From D towards DQG, one inequality at a time: triplet ethylenedione (OCCO) with C1–C2 at 1.5 Å, (8e, 8o)

The model geometry, chosen for the triplet, is linear, with these bond lengths in Å: C1–O1, C2–O2 1.19; C1–C2 1.29. From there C1–C2 is set to 1.5 Å, the pieces moving rigidly. H is the Coulomb Hamiltonian of 8 electrons in the 8 natural orbitals of a ³B₁g CASSCF/cc-pVDZ solution, with 10 inner orbitals (4 ag, 4 b₁u, 1 b₂u, 1 b₃u) kept full. This finite model is defined by its integrals in double precision, and its lower bounds say nothing about the continuum.

Orbitals (D2h labels; main atomic weights):
1 (ag): σ(C1–C2); C 2p 56%, C 2s 40%
2 (b₂g), 3 (b₃g): π(C–O); O 2p 78%, C 2p 22%
4 (b₂u), 5 (b₃u): mixed π; C 2p 56%, O 2p 42%
6 (b₂g), 7 (b₃g): π*(C–O, C–C); C 2p 75%, O 2p 22%
8 (b₁u): σ*(C1–C2); C 2s 70%, C 2p 27%

The determinant Φ with occupations |22211000⟩ and unpaired spins up lies at −225.3199 hartree. E is H's lowest triplet eigenvalue, in millihartree (mEh) from there, and −E will be called the correlation energy. Starting from the D lower bound, how much does each short violated inequality of type Q or G buy?

Energy bounds are rounded outwards (lower ones down, upper ones up). The gaps and percentages that follow come from the printed numbers.

⟨H⟩ is linear in the one- and two-electron density matrices (the moments), so its minimum under conditions that every state obeys is a lower bound, here certified in interval arithmetic. The minimizing moments are called the optimum. With annihilators a, occupations n = a†a and their total N, ⟨B†B⟩ ≥ 0 for any linear combination B of monomials aa (D), a†a† (Q) or a†a (G). With S_z = S = 1, the sum rules are ⟨X(N↑ − 5)⟩ = ⟨X(N↓ − 3)⟩ = ⟨XS₊⟩ = 0 for X = 1 or a†a.

Full CI (298 ³B₁g functions) gives a state Ψ with the leading weights |22211000⟩ 0.935, |22200110⟩ 0.011, |02211002⟩ 0.0064, |21111110⟩ 0.0060, |21211100⟩ 0.0056, |22111010⟩ 0.0056 and occupations 1.974, 1.972, 1.972, 0.989, 0.989, 0.039, 0.039, 0.026. Ψ proves E ≤ −84.57 and is numerically exact, so a lower bound's gap to that is its own slack. D gives E ≥ −3725.8, a gap of 4306% of the correlation energy, and DQG gives E ≥ −97.06 (15%, in 0.3 s). Each step below finds a few monomials that expose a violation in the last optimum, imposes the condition on all their combinations (a small block of its matrix), and minimizes again. Progress is given as a share of the way from D to DQG. Moments are uncertified, and those of the D optimum include the occupations 3.931, 1.658, 1.721, 0.035, 0.034, 0.271, 0.281, 0.069.

Step 1. The optimum violates G on orbitals 1 [σ(C1–C2)] and 3 [π(C–O)]. For B = a†₁↑a₃↑, B†B = (1−n₁↑)n₃↑ = n₃↑ − n₁↑n₃↑ has the mean 0.011 in Ψ, but −3.267 in that optimum. Then E ≥ −3725.8, with no visible gain.

Step 2. The optimum violates G on orbitals 1 [σ(C1–C2)] and 2 [π(C–O)]. For B = a†₁↑a₂↑, B†B = (1−n₁↑)n₂↑ = n₂↑ − n₁↑n₂↑ has the mean 0.011 in Ψ, but −6.362 in that optimum. Then E ≥ −2638.6, up by 1087.2, and 30% of the way.

Step 3. The optimum violates G on orbitals 1 [σ(C1–C2)] and 2 [π(C–O)]. For B = a†₁↓a₂↑, B†B = (1−n₁↓)n₂↑ = n₂↑ − n₁↓n₂↑ has the mean 0.015 in Ψ, but −1.941 in that optimum. Then E ≥ −2594.3, up by 44.3, and 31% of the way.

Step 4. The optimum violates G on orbitals 1 [σ(C1–C2)] and 3 [π(C–O)]. For B = a†₃↑a₁↓, B†B = n₁↓(1−n₃↑) = n₁↓ − n₁↓n₃↑ has the mean 0.007 in Ψ, but −3.498 in that optimum. Then E ≥ −2439.2, up by 155.1, and 35% of the way.

Step 5. The optimum violates G on orbitals 2 [π(C–O)] and 5 [mixed π]. For B = a†₂↑a₅↑, B†B = (1−n₂↑)n₅↑ = n₅↑ − n₂↑n₅↑ has the mean 0.008 in Ψ, but −2.663 in that optimum. Then E ≥ −2395.0, up by 44.2, and 37% of the way.

Step 6. The optimum violates G on orbitals 2 [π(C–O)] and 4 [mixed π]. For B = a†₂↑a₄↑, B†B = (1−n₂↑)n₄↑ = n₄↑ − n₂↑n₄↑ has the mean 0.007 in Ψ, but −1.716 in that optimum. Then E ≥ −2312.4, up by 82.6, and 39% of the way.

Step 7. The optimum violates G on orbitals 3 [π(C–O)] and 5 [mixed π]. For B = a†₃↑a₅↓, B†B = (1−n₃↑)n₅↓ = n₅↓ − n₃↑n₅↓ has the rounded mean 0.000 in Ψ, but −1.445 in that optimum. Then E ≥ −2280.6, up by 31.8, and 40% of the way.

Step 8. The optimum violates G on orbitals 1 [σ(C1–C2)] and 2 [π(C–O)]. For B = a†₁↑a₂↓, B†B = (1−n₁↑)n₂↓ = n₂↓ − n₁↑n₂↓ has the mean 0.010 in Ψ, but −1.961 in that optimum. Then E ≥ −2273.7, up by 6.9, and 40% of the way.

Step 9. The optimum violates G on orbitals 1 [σ(C1–C2)] and 3 [π(C–O)]. For B = a†₁↑a₃↓, B†B = (1−n₁↑)n₃↓ = n₃↓ − n₁↑n₃↓ has the mean 0.010 in Ψ, but −1.653 in that optimum. Then E ≥ −2180.9, up by 92.8, and 43% of the way.

Step 10. The optimum violates G on orbitals 2, 3 [π(C–O)] and 4, 5 [mixed π]. Take B₁ = a†₄↓a₃↓ and B₂ = a†₅↑a₂↑.
rounded mean of | Ψ | after step 9
B₁†B₁ = n₃↓(1−n₄↓) = n₃↓ − n₃↓n₄↓ | 0.980 | −0.014
B₂†B₂ = n₂↑(1−n₅↑) = n₂↑ − n₂↑n₅↑ | 0.024 | −0.172
B₁†B₂ = a†₃↓a₄↓a†₅↑a₂↑ = −a†₃↓a†₅↑a₄↓a₂↑ | −0.002 | 1.628
The last column's −0.172 for B₂ is already impossible, and the cross term makes it worse. For B = B₁ − B₂, ⟨B†B⟩ = −0.014 − 0.172 − 2×1.628 = −3.442, against 1.008 in Ψ. Then E ≥ −2086.8, up by 94.1, and 45% of the way.

Some later steps, taken in the same way:
step | type | the block's lowest eigenvalue | E ≥ | of the way | gap over −E
15 | G | −1.0 | −1885.7 | 51% | 2130%
20 | Q | −0.53 | −1816.5 | 53% | 2048%
30 | G | −0.44 | −1538.4 | 60% | 1719%
40 | G | −0.44 | −1434.1 | 63% | 1596%

At step 10, withdrawing the block of step 1, 2, 3, 4, 5, 6, 7, 8, 9 or 10 would cost 22.1, 195.8, 289.3, 411.7, 0.4, 113.0, 133.7, 106.1, 122.7 or 94.1 mEh. After step 40, the whole matrices still have an eigenvalue of −0.58 in Q and −2.7 in G.